Finite-size gap criteria for a 5-state chain with a matrix-product ground state

On an infinite chain with the states |0⟩, |1⟩, |2⟩, |3⟩, |4⟩, Ω has amplitudes ⋯A(s₁)A(s₂)⋯, where
A(0) = [[2,0,0], [0,2,0], [0,0,−2]]
A(1) = [[0,0,2], [−2,0,0], [0,−1,0]]
A(2) = [[0,0,1], [2,0,0], [0,3,0]]
A(3) = [[0,1,0], [0,0,2], [−2,0,0]]
A(4) = [[1,0,0], [0,2,0], [0,0,2]]
In H = Σhᵢ, each h projects 2 adjacent sites on the kernel of their density matrix in Ω. Bound the bulk gap Δ.

All bounds are rounded outwards (lower ones down, upper ones up). The percentage width comes from the printed bounds.

The entries of A(s₁)A(s₂) give the 2-site states that occur in Ω:
(1,1): 4|00⟩ + 2|04⟩ − 4|13⟩ − 2|23⟩ − 2|31⟩ + 2|32⟩ + 2|40⟩ + |44⟩
(1,2): 2|03⟩ − 2|11⟩ + 6|12⟩ − |21⟩ + 3|22⟩ + 2|30⟩ + 2|34⟩ + |43⟩
(1,3): 4|01⟩ + 2|02⟩ − 4|10⟩ + 4|14⟩ − 2|20⟩ + 2|24⟩ + 2|33⟩ + 2|41⟩ + |42⟩
(2,1): −4|01⟩ + 4|02⟩ − 4|10⟩ − 2|14⟩ + 4|20⟩ + 2|24⟩ − 4|33⟩ − 4|41⟩ + 4|42⟩
(2,2): 4|00⟩ + 4|04⟩ − 2|13⟩ + 2|23⟩ − 2|31⟩ + 6|32⟩ + 4|40⟩ + 4|44⟩
(2,3): 4|03⟩ − 4|11⟩ − 2|12⟩ + 4|21⟩ + 2|22⟩ − 4|30⟩ + 4|34⟩ + 4|43⟩
(3,1): 4|03⟩ + 2|11⟩ − 2|12⟩ − 6|21⟩ + 6|22⟩ − 4|30⟩ − 2|34⟩ − 4|43⟩
(3,2): 2|01⟩ − 6|02⟩ − 2|10⟩ − 2|14⟩ + 6|20⟩ + 6|24⟩ − 2|33⟩ − 2|41⟩ + 6|42⟩
(3,3): 4|00⟩ − 4|04⟩ − 2|13⟩ + 6|23⟩ − 4|31⟩ − 2|32⟩ − 4|40⟩ + 4|44⟩
They span 9 of 25 dimensions. Products of length 2 span all 3×3 matrices and 3 sites have exactly 9 zero-energy states. So on any longer stretch those differ only by their end indices, and Ω is the infinite chain's only one. The range of h is the orthogonal complement, spanned by these vectors:
|04⟩ − |40⟩; |00⟩ + |04⟩ + |13⟩ − |32⟩; |04⟩ − |13⟩ + 2|23⟩ − |32⟩ + |40⟩ − 2|44⟩; 2|00⟩ − |04⟩ + |23⟩ + 2|31⟩ + |32⟩ − 2|44⟩; |00⟩ − |13⟩ + 4|31⟩ − |32⟩ + 2|44⟩
|33⟩ − |41⟩; |01⟩ + |02⟩ + |10⟩ + |20⟩; |10⟩ + |14⟩ − |20⟩ + |24⟩ − |33⟩ − |41⟩; |14⟩ + |20⟩ + |24⟩ − |33⟩ − 2|42⟩; |01⟩ + |02⟩ − 3|14⟩ − |20⟩ + |24⟩ + |33⟩; 3|01⟩ − |10⟩ − |14⟩ − |24⟩ − 2|33⟩ − 2|41⟩ − 2|42⟩
|11⟩ + |34⟩; |03⟩ + |11⟩ + |12⟩ − |22⟩ − |30⟩ − |34⟩ + |43⟩; |03⟩ + |11⟩ − |12⟩ + |21⟩ + |22⟩ + 2|30⟩; 3|03⟩ − |11⟩ + |21⟩ − 2|22⟩ + |30⟩ − 3|43⟩; 2|12⟩ + 3|21⟩ − 2|30⟩ − |34⟩ − 3|43⟩

H² is H plus anticommutators, and only those of overlapping terms can be negative. Projectors obey {h₁,h₂} ≥ −c(h₁ + h₂), where c² is the largest eigenvalue x < 1 of h₁h₂. Its distinct blocks with such an x above 0:
On the 41 states connected to |000⟩ h₁ and h₂ have ranks 26 and 26; x = 0.704
On the 42 states connected to |001⟩ h₁ and h₂ have ranks 27 and 27; x = 0.686
On the 42 states connected to |003⟩ h₁ and h₂ have ranks 27 and 27; x = 0.751
So c ≤ 0.867: H² ≥ (1 − 2c)H has coefficient −0.734 and fails.

Finite-size criteria. Let εₘ be the least nonzero level of m consecutive terms. Here ε₃ ≥ 0.1229, so for weights wⱼ the translates of (Σwⱼhⱼ)² sum to at least ε₃(Σwⱼ)²H/3, by Cauchy–Schwarz. That sum counts the products of terms n apart with weight qₙ = Σwⱼwⱼ₊ₙ. Compared with q₁H², it lacks only products of commuting terms, which are ≥ 0, and h² = h bounds its excess.
Knabe's flat weights: w = (1, 1, 1), q = (3, 2, 1), so 2H² + H ≥ (3²/3)·0.1229H, which is empty unless ε₃ > 1/3.
Gosset and Mozgunov's j(m + 1 − j): w = (3, 4, 3), q = (34, 24, 9), so 24H² + 10H ≥ (10²/3)·0.1229H, which is empty unless ε₃ > 3/10.

The transfer map E(X) = ΣA(s)XA(s)ᵀ is [[5,1,5], [8,8,4], [4,10,8]] on X₁₁,X₂₂,X₃₃ and [[6,2,−2], [8,0,−4], [−2,1,−2]] on X₁₂,X₂₃,X₃₁ (likewise transposed). From (x³ − 4x² − 28x − 56)²(x³ − 21x² + 76x − 312) = 0 its top eigenvalue is λ = 17.70, with left eigenvector L = diag(1, 1.103, 0.9700) and right R = diag(1, 1.729, 2.195). The next in modulus is 8.23, so the correlation length is 1.31.

One site has density matrix [[0.226,0,0,0,0.0125], [0,0.167,−0.0567,0,0], [0,−0.0567,0.243,0,0], [0,0,0,0.172,0], [0.0125,0,0,0,0.192]]. A single mode Σₓe^(ikx)(Oₓ − ⟨O⟩)Ω is orthogonal to Ω, so Δ is at most its energy f/S, where f and S are the Fourier sums over all x of ⟨O₀†HOₓ⟩ and of the connected Cₓ = ⟨O₀†Oₓ⟩. Cₓ and S come from unrounded values. The 9 best distinct bounds from the |s⟩⟨t|, with k the best multiple of π/2 or π/3 for each O:
O | ⟨O⟩ | C₀, C₁, C₂ | f | k | S | Δ ≤
|0⟩⟨1| | 0 | 0.167, −0.0153, 0.00549 | 0.1915 − 0.02630 cos k | π | 0.2086 | 1.05
|0⟩⟨4| | 0.0125 | 0.192, 0.0433, 0.00267 | 0.2195 + 0.04955 cos k | 0 | 0.2793 | 0.964
|1⟩⟨3| | 0 | 0.172, 0.0207, 0.0116 | 0.1922 − 0.02015 cos k | 0 | 0.2540 | 0.678
|1⟩⟨4| | 0 | 0.192, 0.0210, 0.00809 | 0.2358 + 0.01913 cos k | 0 | 0.2643 | 0.965
|2⟩⟨0| | 0 | 0.226, −0.0326, −0.00107 | 0.2398 − 0.04269 cos k | π | 0.2906 | 0.973
|2⟩⟨3| | 0 | 0.172, −0.00422, −0.00480 | 0.196 − 0.0321 cos k | π/3 | 0.174 | 1.04
|2⟩⟨4| | 0 | 0.192, 0.0466, 0.00338 | 0.199 + 0.0387 cos k | 0 | 0.305 | 0.780
|3⟩⟨1| | 0 | 0.167, 0.0207, 0.0116 | 0.2266 − 0.004702 cos k | 0 | 0.2493 | 0.891
|3⟩⟨4| | 0 | 0.192, 0.0316, 0.00633 | 0.257 + 0.0355 cos k | 0 | 0.283 | 1.04
Optimizing a plane wave of one tensor B that replaces the A's on 1, 2, 3 sites (36, 180, 900 parameters, 6 s) gives Δ ≤ 0.142, 0.128, 0.127 at k = 0.

The lower bounds from each length follow, but no length makes a finite-size criterion positive. A semidefinite program also finds a γ for which H² − γH splits into positive m-term pieces and positive distant products, so Δ ≥ γ.
m | largest matrix | εₘ ≥ | unknowns in the program | γ | seconds
2 | 42 | 0.1336 | 51 | fails (≈ −0.35) | 0.05
3 | 209 | 0.1229 | 2301 | 0.0915 | 5

So 0.0915 ≤ Δ ≤ 0.127, a width of 28% of the upper bound.